A one-dimensional cluster A₃B₃ with contact forces

The real line holds three bosons A of mass 4 and three bosons B of mass 1. H = Σpᵢ²/2mᵢ + Σgᵢⱼδ(xᵢ − xⱼ) over 15 pairs (ħ = 1), where g(AA) = −3, g(AB) = −1 and g(BB) = 1. Is A₃B₃ stable, and where is the bottom E of its spectrum?

Decimal bounds, including those on the margin of stability, are rounded outwards (lower ones down, upper ones up). Percentages come from the printed bounds.

A pair of reduced mass μ has the cusp exp(−κ|x|), with κ = −μg: κ(AA) = 3 × 2 = 6, κ(AB) = 1 × 4/5 = 4/5 and κ(BB) = −1 × 1/2 = −1/2. So A₂ is bound at −½ × 6 × 3 = −9 and AB is bound at −½ × 4/5 × 1 = −2/5.

Hall–Post: the internal kinetic energy is the sum of the pairs' relative ones with weights (mᵢ + mⱼ)/15, and each weight divides that pair's energy. Dropping the BB repulsion leaves E ≥ −3 × 9/(8/15) − 9 × (2/5)/(1/3) = −2457/40 = −61.4250.

Barta: E is at least the least Hψ/ψ of any positive ψ. The product ψ of the 15 cusps cancels every δ, and decays in each gap at the rate a = Σκ of the pairs spanning it. With vᵢ = −∂ᵢ ln ψ/mᵢ, the ten orderings up to reflection have
ordering | a | v | Hψ/ψ = −Σ½mv² | probability
AAABBB | 72/5, 84/5, 36/5, 19/5, 7/5 | −18/5, −3/5, 12/5, 17/5, 12/5, 7/5 | −239/5 | 0.1009
AABABB | 72/5, 84/5, 15, 19/5, 7/5 | −18/5, −3/5, 9/5, 14/5, 12/5, 7/5 | −239/5 | 0.0484
AABBAB | 72/5, 84/5, 15, 71/5, 7/5 | −18/5, −3/5, 9/5, 4/5, 16/5, 7/5 | −1251/25 | 0.0130
AABBBA | 72/5, 84/5, 15, 71/5, 72/5 | −18/5, −3/5, 9/5, 4/5, −1/5, 18/5 | −1363/25 | 0.0013
ABAABB | 72/5, 71/5, 15, 19/5, 7/5 | −18/5, 1/5, −1/5, 14/5, 12/5, 7/5 | −1139/25 | 0.0573
ABABAB | 72/5, 71/5, 15, 71/5, 7/5 | −18/5, 1/5, −1/5, 4/5, 16/5, 7/5 | −239/5 | 0.0153
ABABBA | 72/5, 71/5, 15, 71/5, 72/5 | −18/5, 1/5, −1/5, 4/5, −1/5, 18/5 | −1307/25 | 0.0015
ABBAAB | 72/5, 71/5, 15, 71/5, 7/5 | −18/5, 1/5, −4/5, 1/5, 16/5, 7/5 | −239/5 | 0.0153
BAAABB | 7/5, 71/5, 15, 19/5, 7/5 | −7/5, −16/5, −1/5, 14/5, 12/5, 7/5 | −1027/25 | 0.5893
BAABAB | 7/5, 71/5, 15, 71/5, 7/5 | −7/5, −16/5, −1/5, 4/5, 16/5, 7/5 | −1083/25 | 0.1577
The least value, in AABBBA, proves E ≥ −1363/25 = −54.5200. The probabilities go as 1/Πa, and averaging with their unrounded values gives E ≤ −43.0491.

The v need not be a gradient. Squaring ∂ᵢ + mᵢvᵢ proves E ≥ −max Σ½mv² whenever the separation speeds of two neighbours, before and after their exchange, add up to at least −2g: 6 for AA, 2 for AB and −2 for BB. The optimum rounds to this, with v reversed and negated in mirror images.
ordering | v | Σ½mv²
AAABBB | −3.47, −0.47, 2.53, 2.86, 1.86, 0.86 | 43.5148
AABABB | −3.45, −0.45, 1.1, 2.77, 2.24, 1.24 | 43.4384
AABBAB | −3.41, −0.41, 1.43, 0.43, 2.96, 1.64 | 43.5753
AABBBA | −3.34, −0.34, 1.77, 0.77, −0.23, 3.09 | 43.52795
ABAABB | −3.44, −0.61, −0.16, 2.84, 2.33, 1.33 | 43.63455
ABABAB | −3.4, −0.31, −0.15, 0.55, 3.06, 1.72 | 43.5707
ABABBA | −3.33, 0, −0.11, 0.89, −0.11, 3.23 | 43.4699
ABBAAB | −3.31, −0.2, −1.2, 0.1, 3.1, 1.77 | 43.45865
BAAABB | −2.33, −3.16, −0.16, 2.84, 2.59, 1.59 | 43.48615
BAABAB | −2.06, −3.15, −0.15, 0.85, 3.1, 1.99 | 43.5731
In BAAABB, for instance, BA has −0.83 + 2.83 = 2 with ABAABB, AA has 2 × 3 = 6, AB has −0.25 + 2.25 = 2 with BAABAB and BB has 2 × (−1) = −2. Hence E ≥ −43.63455.

For an upper bound, let the rate in a gap depend freely on the two groups that it separates: a = 14.1 for A–A₂B₃, 1.8 for B–A₃B₂, 16.4 for A₂–AB₃, 14.5 for AB–A₂B₂, 4.2 for B₂–A₃B, 6.9 for A₃–B₃ and 15.3 for A₂B–AB₂.
ordering | probability, rounded to sum to 1 | v | Σ½mv² | contacts Σga
AAABBB | 0.1320 | −3.525, −0.575, 2.375, 2.7, 2.4, 1.8 | 44.94 | −42.3 − 49.2 − 6.9 + 4.2 + 1.8 = −92.4
AABABB | 0.0595 | −3.525, −0.575, 1.1, 2.775, 2.4, 1.8 | 46.02 | −42.3 − 16.4 − 15.3 − 4.2 + 1.8 = −76.4
AABBAB | 0.0173 | −3.525, −0.575, 1.1, 0.8, 3.175, 1.8 | 48.22 | −42.3 − 16.4 + 15.3 − 14.5 − 1.8 = −59.7
AABBBA | 0.0022 | −3.525, −0.575, 1.1, 0.8, 0.4, 3.525 | 51.37 | −42.3 − 16.4 + 15.3 + 14.5 − 14.1 = −43
ABAABB | 0.0673 | −3.525, −0.4, −0.2, 2.775, 2.4, 1.8 | 44.91 | −14.1 − 14.5 − 45.9 − 4.2 + 1.8 = −76.9
ABABAB | 0.0195 | −3.525, −0.4, −0.2, 0.8, 3.175, 1.8 | 47.11 | −14.1 − 14.5 − 15.3 − 14.5 − 1.8 = −60.2
ABABBA | 0.0025 | −3.525, −0.4, −0.2, 0.8, 0.4, 3.525 | 50.26 | −14.1 − 14.5 − 15.3 + 14.5 − 14.1 = −43.5
ABBAAB | 0.0195 | −3.525, −0.4, −0.8, 0.2, 3.175, 1.8 | 47.11 | −14.1 + 14.5 − 15.3 − 43.5 − 1.8 = −60.2
BAAABB | 0.5274 | −1.8, −3.175, −0.2, 2.775, 2.4, 1.8 | 41.76 | −1.8 − 43.5 − 45.9 − 4.2 + 1.8 = −93.6
BAABAB | 0.1528 | −1.8, −3.175, −0.2, 0.8, 3.175, 1.8 | 43.96 | −1.8 − 43.5 − 15.3 − 14.5 − 1.8 = −76.9
The unrounded entries give E ≤ −43.2728, and sums of 3, 8 and 24 such functions, which lack in–out correlation between identical particles, give −43.2797, −43.2915 and −43.2982 (1.4 s).

Against E ≤ −43.2982, relative gaps are 42% for Hall–Post, 26% for Barta and 0.50% for the unrounded v, whose bound is −43.5143 (40 ms). Dropping the BB repulsion lowers that to −46.503. Uncertified, the optimum's multipliers (and the trial state) give probability 0.463 (0.520) to BAAABB, 0.135 (0.152) to BAABAB and 0.187 (0.137) to AAABBB, the trial state's three likeliest orderings, while ⟨δ⟩ is 8.13 (8.12) for AA, 1.79 (1.79) for AB and 0.74 (0.86) for BB.

The same bound on the fragments gives thresholds of at least −41.9182 for B + A₃B₂, at least −39.4872 for B₂ + A₃B, −36 for A₃ + B₃, at least −12.0143 for A + A₂B₃, at least −11.8908 for AB + A₂B₂, at least −11.1630 for A₂B + AB₂ and at least −9.7130 for A₂ + AB₃. So A₃B₃ is stable, by at least 1.3800, or about 3.2% of |E|.